C–H stretches of chloromethanol with 2 quanta

In chloromethanol (SMILES OCCl), with the dihedral Cl–C–O–H near 65°, take 2 C–H bonds that share their C atom, namely those of the CH₂ group, and no other motion. With Δrᵢ a bond's extension and Morse parameters a = (1.94, 1.99) Å⁻¹, let xᵢ = aᵢΔrᵢ ∈ ℝ, pᵢ = −i∂/∂xᵢ and yᵢ = 1 − exp(−xᵢ). Masses, angles and B3LYP/def2-SVP force constants, rounded, give in cm⁻¹

H = 68.2p₁² + 71.8p₂² − 3.78p₁p₂ + 36500y₁² + 33000y₂² + 430y₁y₂.

With eigenvalues E₀ ≤ E₁ ≤ … counted by multiplicity, enclose the cluster E₃ to E₅, in which the bonds share 2 quanta. All claims are about this model, not about experiment.

Bounds, including derived ones and the highest Ritz value, are rounded outwards (lower ones down, upper ones up), and the fraction paid for each cross term is rounded up. Percentages come from the printed numbers.

Uncoupled, the Morse levels are 3155.503(v + ½) − 68.2(v + ½)² for bond 1 and 3078.571(v + ½) − 71.8(v + ½)² for bond 2. In products of those states the cluster's diagonal energies are 8984.9 for |20⟩; 9038.1 for |11⟩; 8809.5 for |02⟩. Moving one quantum gives elements such as ⟨20|H|11⟩ = −41.3 and ⟨11|H|02⟩ = −41.2; for harmonic bonds 1 and 2 with a single quantum it would be −1.89·22.27 + 215/22.27 = −32.4, where 22.27 is the geometric mean of √(36500/68.2) and √(33000/71.8). The eigenvalues of this block are the usual local-mode estimate, and are not bounds.

To count levels, pay for each cross term out of its two squares (2|ab| ≤ a² + b²). That leaves 0.972 of the pᵢ² terms and 0.993 of the yᵢ² terms, so H is at least a sum of Morse oscillators with levels 3100.105(v + ½) − 66.2904(v + ½)² for bond 1 and 3024.523(v + ½) − 69.7896(v + ½)² for bond 2. It gives E₃ ≥ 8658.6, which is 142 too low. But it has just 6 states with at most 2 quanta, and the lowest of the others, |03⟩, proves E₆ ≥ 11264.3.

That is 2198 above the highest Ritz value in those 6 products, 9065.92, so Temple's inequality, with that Ritz vector's variance, gives E₅ ≥ 9061.94. For the other levels it would divide by spacings inside the cluster. Lehmann's method needs only the outer gap: if (H − λ)(H − 11264.3) is negative on a j-dimensional space, then E_(6−j) > λ. The table gives the distance between Lehmann's and Ritz's bounds before rounding, for three levels and for the widest in the cluster, which is also given relative to the cluster's spread of 264.

quanta in the basis | functions | E₀ | E₃ | E₅ | widest | widest/spread | time
≤ 2 | 6 | 0.028 | 2.9 | 4.0 | 4.0 | 1.5% | 20 ms
≤ 4 | 15 | 0.00021 | 0.46 | 0.33 | 0.58 | 0.22% | 20 ms
≤ 6 | 28 | 3.8×10⁻⁶ | 0.0081 | 0.0056 | 0.0083 | 0.0031% | 30 ms
≤ 8 | 45 | 1.9×10⁻⁷ | 0.00027 | 0.00018 | 0.00027 | 0.00010% | 30 ms

The best enclosures are 3081.83578 ≤ E₀ ≤ 3081.83579 and the following. The last column is the Ritz state's weight on products with all quanta in one bond, uncertified.

level | enclosure | block's eigenvalue | which is | weight
E₃ | [8800.65717, 8800.65745] | 8801.87 | too high | 0.97
E₄ | [8963.71829, 8963.71852] | 8964.98 | too high | 0.81
E₅ | [9064.39521, 9064.39540] | 9065.61 | too high | 0.22

The same calculation encloses the lower clusters. The lowest 2 levels of a cluster span [103.64, 103.65] with 1 quantum and [163.06, 163.07] with 2. So for these C–H bonds the span provably grows from 1 to 2 quanta.

Gaps and ratios use the printed bounds unless stated. Intermediate decimals and uncertified values are each rounded from full precision.